Raising a lower bound with batches of operators: 5 electrons in 5 orbitals of CH₃O···H···SiH₃ with H1 1.08 Å from O and 1.86 Å from Si

The reacting complex CH₃O···H···SiH₃, with H1 1.08 Å from O and 1.86 Å from Si, in a straight line. Bond lengths in Å: O–C 1.41. We keep 5 electrons in 5 atom-centred combinations of ROHF/cc-pVDZ orbitals of the doublet, and freeze the other 30. They are 1 = sp(O→C), 2 = sp(C→O), 3 = s(H1), 4 = sp(O→H1), 5 = sp(Si).

Let a_p and b_p remove an up and a down electron from orbital p, and E_pq = a_p†a_q + b_p†b_q. Then H = Σ h_pq E_pq + ½ Σ (pq|rs) (E_pq E_rs − δ_qr E_ps) is defined by these rounded integrals, with h_pq = h_qp and (pq|rs) = (qp|rs) = (rs|pq). Any others are set to zero. That can drop small repulsion integrals, apart from their mean field, which we add to h. With that and the rounding, this H is only a model of the active space. Energies are in millihartree.
h11 = −2950, h22 = −1870, h33 = −2034, h44 = −2869, h55 = −1251, h12 = −509, h13 = −84, h14 = −229, h15 = −26, h23 = −54, h24 = −80, h25 = −15, h34 = −378, h35 = −221, h45 = 15
(11|11) = 1049, (11|22) = 533, (11|33) = 413, (11|44) = 822, (11|55) = 209, (22|22) = 756, (22|33) = 283, (22|44) = 412, (22|55) = 173, (33|33) = 840, (33|44) = 523, (33|55) = 357, (44|44) = 983, (44|55) = 235, (55|55) = 439
(12|12) = 17, (13|13) = 5, (14|14) = 78, (24|24) = 6, (34|34) = 18, (35|35) = 11, (45|45) = 2
(11|12) = 15, (11|13) = 23, (11|14) = 21, (11|15) = 15, (11|23) = −6, (11|24) = 11, (11|34) = −28, (11|35) = −7, (11|45) = 11, (22|12) = 31, (22|13) = 14, (22|14) = 10, (22|15) = 5, (22|23) = −13, (22|24) = −10, (22|34) = −2, (33|12) = 4, (33|13) = −8, (33|14) = 28, (33|15) = −3, (33|23) = −8, (33|24) = 17, (33|34) = 33, (33|35) = −2, (33|45) = −8, (44|12) = −9, (44|13) = 14, (44|14) = 37, (44|15) = 5, (44|23) = −4, (44|24) = 25, (44|25) = 2, (44|34) = −10, (44|35) = −15, (44|45) = 18, (55|12) = 2, (55|13) = −5, (55|14) = 8, (55|24) = 6, (55|25) = −4, (55|35) = 12
(12|14) = 6, (12|24) = −2, (12|34) = 3, (12|45) = −2, (13|14) = −5, (13|34) = −2, (14|23) = 2, (14|34) = 10, (14|35) = −2, (34|35) = −4, (34|45) = −3

E₀ is the lowest energy of this finite-basis H for 5 electrons with total spin 1/2. ⟨H⟩ is linear in the moments γ_pq = ⟨E_pq⟩ and Γ(pq|rs) = ⟨E_pq E_rs⟩ − δ_qr γ_ps, the spin-free one- and two-electron reduced density matrices (RDMs). As H is real, we can take the state to be real, with γ_pq = γ_qp and Γ(pq|rs) = Γ(rs|pq) = Γ(qp|sr). Minimizing ⟨H⟩ over all values of the moments that meet a chosen set of necessary conditions is a semidefinite program, and gives a lower bound (the variational 2-RDM method, or bootstrap).

Our operators are the excitations E_pq, the triplet excitations M_pq = √6 b_p†a_q, the singlet pairs S_pq = b_q a_p + b_p a_q, the triplet pairs T_pq = √6 a_q a_p, the hole pairs S† and T†, and c_p = √2 a_p and c†. The square roots only clear fractions. Averaging a state over all directions of its spin leaves γ and Γ unchanged, so we always do so, for trial states too. Then γ and Γ determine the averages of our operators' products, through ⟨a_p†a_q⟩ = γ_pq/2, ⟨a_p†b_r†b_s a_q⟩ = [2Γ(pq|rs) + Γ(ps|rq)]/6 and ⟨a_p†a_r†a_s a_q⟩ = [Γ(pq|rs) − Γ(ps|rq)]/6, and the same with a and b exchanged.

The N-representability conditions that we impose are:
- Sum rules, two for the number of electrons and one for the total spin: Σ γ_pp = 5, Σ_r Γ(pq|rr) = 4γ_pq and Σ Γ(pq|qp) = −4.
- The square O†O has ⟨O†O⟩ ≥ 0 for every real combination O of the operators in a chosen basis, so that their moment matrix ⟨A†B⟩ is positive semidefinite. It has a block for each type of operator, and the constant 1 counts as type E. Complete blocks give the P (S, T), Q (S†, T†) and G (E, M) conditions.

For a cubic operator O, the three-body terms cancel in the anticommutator {O†, O} = O†O + OO†, which we take as its square. So ⟨{O†, O}⟩ ≥ 0 is one more condition on the same moments (Erdahl). Cubic operators in the basis get blocks of their own, with entries ⟨{A†, B}⟩. The blocks Ec and Ma hold the products E_pq c_r (spin 1/2) and M_pq a_r (spin 3/2), and if complete they give the T2 condition. Sc and Ta hold S_pq c_r (spin 1/2) and T_pq a_r (spin 3/2), and give T1. Not all are independent, as S_pq c_r + S_qr c_p + S_rp c_q = 0.

This H is small enough to diagonalize, so we do that first. To make a trial state, we take the main kets of the exact lowest state, and optimize and round their amplitudes. This trial state, which we don't normalize, gives an upper bound. In its kets, pq creates the singlet pair a_p†b_q† + a_q†b_p†, pp creates a_p†b_p†, and a lone p creates a_p†.
ψ = 500|11 44 5⟩ + 475|12 44 5⟩ + 410|11 34 5⟩ + 351|12 34 5⟩ + 312|22 44 5⟩ + 263|11 33 5⟩ + 236|12 44 3⟩ + 234|11 44 3⟩ − 230|11 33 4⟩ − 208|12 33 4⟩ + 199|22 34 5⟩ + 193|12 33 5⟩ + 165|22 44 3⟩ − 164|11 55 4⟩ − 131|12 55 4⟩ − 124|22 33 4⟩ − 112|11 35 4⟩ + 96|22 33 5⟩ − 95|12 35 4⟩ − 88|11 55 3⟩ − 70|22 55 4⟩ − 60|12 55 3⟩ − 54|22 35 4⟩ + 32|11 33 2⟩ − 29|22 55 3⟩ + 28|11 34 2⟩ + 26|44 55 1⟩ + 24|11 44 2⟩ − 23|11 24 5⟩ − 22|22 34 1⟩ − 20|22 44 1⟩ − 18|11 23 5⟩ + 18|35 44 1⟩ + 17|44 55 2⟩ − 16|22 33 1⟩ + 15|11 35 2⟩ + 14|11 45 2⟩ − 13|11 22 5⟩ + 13|14 23 5⟩ + 13|35 44 2⟩ − 12|11 24 3⟩ − 12|33 44 5⟩ − 11|22 45 1⟩ − 10|14 33 2⟩ + 9|11 55 2⟩ + 9|15 33 4⟩ + 9|34 55 1⟩ − 8|11 22 3⟩ − 8|22 35 1⟩ + 6|25 33 4⟩ − 5|14 33 5⟩ − 5|14 55 2⟩ − 5|24 33 5⟩ + 5|34 55 2⟩ + 5|44 55 3⟩ − 4|14 35 2⟩
Its energy is U ≈ −8699.056, and its correlation energy, counted from the determinant of its most occupied natural orbitals, is 42. The orbitals hold 1.26, 0.75, 0.78, 1.32 and 0.90 electrons, each rounded separately. By the gap we mean U minus the lower bound, and by a gain or loss a rise or fall of the lower bound. We also use E₀ to judge our progress and decide when to stop.

We start with every linear and quadratic operator in the basis. The bound is then −8703.94.

For a large molecule, one solve for each operator is too slow, so here we add batches of up to 4. A candidate is an operator or small group that would give its block a negative eigenvalue at the minimizer, and its square is that of the lowest eigenvector. In each round we shortlist up to 80 candidates, by cheap estimates that use ψ. Choices are made before rounding, and ties or very near ties are broken arbitrarily. Gains, losses and computed bounds follow from the rounded gaps, so a very small gain or loss shows as zero. Moments, matrix entries, weights and other diagnostics are each rounded from unrounded values, so they can disagree in the last digits, or show as zero when small. Numbers are computed in floating point unless they are called proved. Proved bounds are rounded outwards, and the windows between them come from the printed numbers, as do percentages. By the minimizer we mean the optimal moments, taken near their analytic centre if they aren't unique.

If a square averages to −v at the minimizer, forcing it up to zero should raise the bound by about kv²/2, where k is its stiffness. A new operator often gains more than that, since it allows other squares too. One extra solve gives the stiffness of every square: 1/k = gᵀ(∇²Φ)⁻¹g, where g is the gradient of that average with respect to the independent moments, and Φ = −μ Σ log det is the interior-point solver's barrier, summed over the blocks and scalar inequalities, at the central path's point with μ = gap/200.

Candidates can overlap, if they push the minimizer the same way. With C_ij = g_iᵀ(∇²Φ)⁻¹g_j, the overlap of two is C_ij/√(C_ii C_jj), and a batch's joint estimate is the maximum of w·v − wᵀCw/2 over weights w ≥ 0. We fill batches in several ways: by violation per operator, by estimate per operator, by whatever adds most to the joint estimate per operator, and by estimate within each of the two most promising blocks, if that gives a full batch that is new. To offset the factors √6, we divide the violations in blocks Ma and Ta by 1.5 before comparing them. We then solve again for each batch and keep the best. The gains of single candidates and pairs are shown only for comparison, and the pairs are mostly those with the lowest and highest overlaps.

The dual solution is a certificate: it writes ⟨H⟩ as the bound plus nonnegative terms, such as weighted squares. A term's slack is its value in ψ, so the slacks add up to the gap and show where the bound, or ψ, falls short. In a tight certificate, an operator's square can therefore have a large weight only if the operator nearly annihilates ψ. A certificate's split into squares isn't unique, so squares that we quote in different places can come from different splits.

Round 1. The gap is 4.88.
Slack in each block or other part of the certificate, leaving out any that rounds to zero: E 2.18, M 1.49, S 0.69, S† 0.27, T 0.13, T† 0.12.
Terms with most slack, taking at most one from each block: the square of E11 + 0.97 E44 + 0.69 E22 − 3.13 + … with weight 372 has 0.8; the square of M43 − 0.87 M44 − 0.6 M34 − 0.48 M45 + … with weight 59 has 0.7.
The off-diagonal moments that lower the minimizer's energy most, relative to ψ, are γ35 = 0.439 (0.429 in ψ; coefficient −442 in ⟨H⟩, counting every term with this moment), γ14 = 0.042 (0.038 in ψ; coefficient −458 in ⟨H⟩) and Γ(14|14) = −0.013 (−0.006 in ψ; coefficient 78 in ⟨H⟩).
The candidates in any of the batches:
add | lowest eigenvector of the enlarged matrix | eigenvalue −v | eigenvector's square in ψ | k | kv²/2 | gain
M33a5, M44a5, M53a5, M54a5 | 0.8 M33a5 + 0.6 M44a5 + 0.2 M54a5 − 0.2 M53a5 | −0.016 | 0.012 | 3700 | 0.47 | 0.43
S12c5, S15c2 | 0.9 S15c2 + 0.5 S12c5 | −0.0071 | 0.0015 | 12000 | 0.30 | 0.26
S15c2, S25c1 | 0.7 S25c1 − 0.7 S15c2 | −0.018 | 0.0039 | 1900 | 0.31 | 0.26
S15c2, S25c1, S55c1 | 0.7 S25c1 − 0.7 S15c2 − 0.05 S55c1 | −0.019 | 0.0032 | 2000 | 0.36 | 0.32
T34a5 | T34a5 | −0.0095 | 0.0024 | 6400 | 0.29 | 0.27
Some pairs of them:
one | other | overlap | gain from both
M33a5, M44a5, M53a5, M54a5 | S12c5, S15c2 | 0.71 | 0.43
M33a5, M44a5, M53a5, M54a5 | S15c2, S25c1, S55c1 | 0.69 | 0.43
S12c5, S15c2 | T34a5 | 0.84 | 0.28
S15c2, S25c1, S55c1 | T34a5 | 0.85 | 0.32
The batches:
filled by | candidates | sum of estimates | joint estimate | gain
most violated | S15c2, S25c1; T34a5 | 0.60 | 0.32 | 0.28
highest estimates | T34a5; S12c5, S15c2 | 0.59 | 0.32 | 0.28
best joint estimate | T34a5; S15c2, S25c1, S55c1 | 0.65 | 0.38 | 0.32
block Ma only | M33a5, M44a5, M53a5, M54a5 | 0.47 | 0.47 | 0.43
We keep M33a5, M44a5, M53a5 and M54a5.

Round 2. The gap is 4.45.
The candidates in any of the batches:
add | eigenvector | −v | in ψ | k | kv²/2 | gain
M33a4, M34a5 | 0.7 M33a4 − 0.5 M44a5 − 0.4 M33a5 − 0.3 M54a5 + … | −0.0055 | 0.0056 | 35000 | 0.53 | 0.30
M43a4, M43a5 | 0.8 M43a4 + 0.4 M43a5 + 0.4 M44a5 + 0.3 M33a5 + … | −0.0065 | 0.0093 | 7500 | 0.16 | 0.18
S33c5, S35c4, S45c3, S55c3 | 0.7 S55c3 + 0.5 S45c3 − 0.5 S35c4 − 0.2 S33c5 | −0.018 | 0.0039 | 3300 | 0.53 | 0.50
T12a4, T14a5 | T12a4 + 0.04 T14a5 | −0.0019 | 0.00041 | 30000 | 0.05 | 0.05
Some pairs of them:
one | other | overlap | gain from both
M33a4, M34a5 | M43a4, M43a5 | 0.09 | 0.68
M33a4, M34a5 | T12a4, T14a5 | −0.15 | 0.39
M43a4, M43a5 | S33c5, S35c4, S45c3, S55c3 | 0.44 | 0.60
The batches:
filled by | candidates | sum of estimates | joint estimate | gain
most violated | S33c5, S35c4, S45c3, S55c3 | 0.53 | 0.55 | 0.50
highest estimates | M33a4, M34a5; M43a4, M43a5 | 0.69 | 0.64 | 0.68
best joint estimate | M33a4, M34a5; T12a4, T14a5 | 0.58 | 0.65 | 0.39
We keep M33a4, M34a5, M43a4 and M43a5. To see why M43a4 and M34a5 go together, note that M43a4|12 33 4⟩ = −M34a5|12 44 5⟩. These kets have amplitudes −208 and 475 in ψ, so they cancel in M43a4 − 0.44 M34a5. Its square averages to 0.14 in ψ, against 0.33 for M43a4 alone. The new certificate has M34a5 in the square of M43a4 + 0.83 M44a5 − 0.7 M33a4 + 0.65 M33a5 − 0.3 M34a5 + …, with weight 33, and its cross terms with M34a5 supply 38 of the coefficient 66 of Γ(33|34) in ⟨H⟩.

Round 3. The gap is 3.77.
The candidates in any of the batches:
add | eigenvector | −v | in ψ | k | kv²/2 | gain
M12a3 | 0.5 M44a5 + 0.5 M43a4 − 0.5 M33a4 − 0.03 M12a3 + … | −0.00089 | 0.0041 | 170000 | 0.07 | 0.08
M22a3 | 0.9 M43a4 − 0.4 M34a5 − 0.2 M53a5 − 0.04 M22a3 + … | −0.0024 | 0.0031 | 19000 | 0.05 | 0.13
S33c5, S35c4, S55c3 | 0.9 S55c3 − 0.4 S35c4 − 0.2 S33c5 | −0.013 | 0.0065 | 3900 | 0.33 | 0.30
S35c4, S44c3, S55c3 | 0.6 S35c4 − 0.6 S55c3 + 0.5 S44c3 | −0.016 | 0.0034 | 2400 | 0.31 | 0.27
T12a3, T12a4, T13a5, T14a5 | 0.8 T12a4 + 0.6 T12a3 + 0.05 T13a5 + 0.04 T14a5 | −0.0088 | 0.00042 | 9700 | 0.38 | 0.32
Some pairs of them:
one | other | overlap | gain from both
M12a3 | M22a3 | 0.14 | 0.15
M22a3 | T12a3, T12a4, T13a5, T14a5 | −0.14 | 0.47
S33c5, S35c4, S55c3 | T12a3, T12a4, T13a5, T14a5 | 0.26 | 0.49
S35c4, S44c3, S55c3 | T12a3, T12a4, T13a5, T14a5 | 0.05 | 0.56
The batches:
filled by | candidates | sum of estimates | joint estimate | gain
most violated | S35c4, S44c3, S55c3; M22a3 | 0.36 | 0.33 | 0.41
highest estimates | S33c5, S35c4, S55c3; M12a3 | 0.40 | 0.37 | 0.37
best joint estimate | S33c5, S35c4, S55c3; M22a3 | 0.38 | 0.41 | 0.44
block Ta only | T12a3, T12a4, T13a5, T14a5 | 0.38 | 0.38 | 0.32
We keep M22a3, S33c5, S35c4 and S55c3. The new certificate has M22a3 in the square of M43a4 + 0.63 M44a5 − 0.59 M33a4 − 0.04 M22a3 + …, with weight 43.

Round 4. The gap is 3.33.
Slack by part: E 1.65, M 0.39, S 0.17, S† 0.20, T 0.13, T† 0.17, Ma 0.37, Sc 0.25.
Off the diagonal, the energy is lowered most by γ35 = 0.435 (0.429 in ψ; coefficient −442 in ⟨H⟩), γ14 = 0.042 (0.038 in ψ; coefficient −458 in ⟨H⟩), γ13 = 0.016 (0.010 in ψ; coefficient −168 in ⟨H⟩) and Γ(14|14) = −0.017 (−0.006 in ψ; coefficient 78 in ⟨H⟩).
The candidates in any of the batches:
add | eigenvector | −v | in ψ | k | kv²/2 | gain
S13c5 | 0.9 S55c3 − 0.4 S35c4 − 0.2 S33c5 + 0.06 S13c5 | −0.0030 | 0.0057 | 22000 | 0.10 | 0.10
S15c3, S44c3, S55c4 | 0.6 S55c3 − 0.4 S35c4 − 0.4 S55c4 − 0.3 S44c3 + … | −0.013 | 0.0021 | 3100 | 0.26 | 0.22
S15c3, S55c4 | 0.7 S55c3 − 0.5 S55c4 − 0.4 S33c5 − 0.2 S35c4 + … | −0.010 | 0.0044 | 2600 | 0.13 | 0.13
S24c5 | 0.9 S55c3 − 0.4 S35c4 − 0.2 S33c5 + 0.05 S24c5 | −0.0026 | 0.0053 | 21000 | 0.07 | 0.08
S25c3 | 0.9 S55c3 − 0.4 S35c4 − 0.2 S33c5 + 0.06 S25c3 | −0.0036 | 0.0040 | 13000 | 0.08 | 0.11
S44c3 | 0.6 S55c3 − 0.6 S35c4 − 0.5 S44c3 − 0.04 S33c5 | −0.0070 | 0.0031 | 3500 | 0.09 | 0.10
T12a3, T12a4, T23a5, T24a5 | 0.8 T12a4 + 0.6 T12a3 + 0.08 T24a5 + 0.06 T23a5 | −0.0082 | 0.00080 | 8700 | 0.29 | 0.23
Some pairs of them:
one | other | overlap | gain from both
S13c5 | S24c5 | 0.83 | 0.10
S13c5 | S25c3 | 0.30 | 0.19
S15c3, S55c4 | S44c3 | −0.10 | 0.22
S15c3, S55c4 | T12a3, T12a4, T23a5, T24a5 | 0.76 | 0.26
The batches:
filled by | candidates | sum of estimates | joint estimate | gain
most violated | S44c3; S15c3, S55c4; S25c3 | 0.30 | 0.23 | 0.24
highest estimates | S13c5; S44c3; S25c3; S24c5 | 0.34 | 0.17 | 0.21
best joint estimate | S13c5; S15c3, S44c3, S55c4 | 0.36 | 0.28 | 0.27
block Ta only | T12a3, T12a4, T23a5, T24a5 | 0.29 | 0.29 | 0.23
We keep S13c5, S15c3, S44c3 and S55c4.

With 16 operators added, the bound is −8702.12 and the gap is 3.06. We stop here, because none of the batches that we try next would close even a twentieth of the gap.

To judge what completing one block would gain, we can add up kv²/2 over the negative eigenvectors that it would have at the last minimizer:
block | lowest eigenvalue | Σ kv²/2 | gain
Ec | −0.016 | 4.2 | 2.61
Ma | −0.011 | 1.1 | 1.28
Sc | −0.018 | 1.1 | 2.17
Ta | −0.0052 | 0.11 | 0.26
Completing every cubic block would leave a gap of 0.406.

The sum-of-squares certificate for the conditions that we chose, rounded to rational numbers and verified in exact arithmetic, proves E₀ ≥ −8702.13. These are some of its main squares:
weight | operator | slack
419 | E44 − 0.51 E43 + 0.46 E11 − 1.73 + … | 0.39
322 | E11 − 0.5 E12 + 0.29 E21 − 1 + … | 0.25
244 | E22 + 0.59 E12 − 0.31 E21 − 0.8 + … | 0.32
206 | E33 + 0.52 E43 − 0.31 E35 − 1.05 + … | 0.26
43 | M43a4 + 0.74 M44a5 − 0.67 M33a4 + 0.53 M33a5 + … | 0.42
25 | S55c3 − 0.56 S35c4 − 0.31 S33c5 − 0.25 S55c4 + … | 0.11
The operator E44 − 1.4 E43 takes an electron from the antibonding combination of sp(O→H1) and s(H1), φ4 − 1.4φ3 (where φ_p is orbital p), which holds only 0.18 electrons. So its square averages to only 0.22 in ψ, against 2.1 for E44 alone.
The operator E11 − 1.3 E12 takes an electron from the antibonding combination of sp(O→C) and sp(C→O), φ1 − 1.3φ2, which holds only 0.02 electrons. So its square averages to only 0.071 in ψ, against 2.0 for E11 alone.
The operator E22 − 0.8 E21 takes an electron from the antibonding combination of sp(C→O) and sp(O→C), φ2 − 0.8φ1, which holds only 0.02 electrons. So its square averages to only 0.054 in ψ, against 1.0 for E22 alone.

With the trial state, we have proved −8702.13 ≤ E₀ ≤ −8699.05, a window of 3.08, or 7.3% of ψ's correlation energy. Our earlier diagonalization gave E₀ ≈ −8699.14, so the lower bound is off by 2.99 and the upper by 0.09.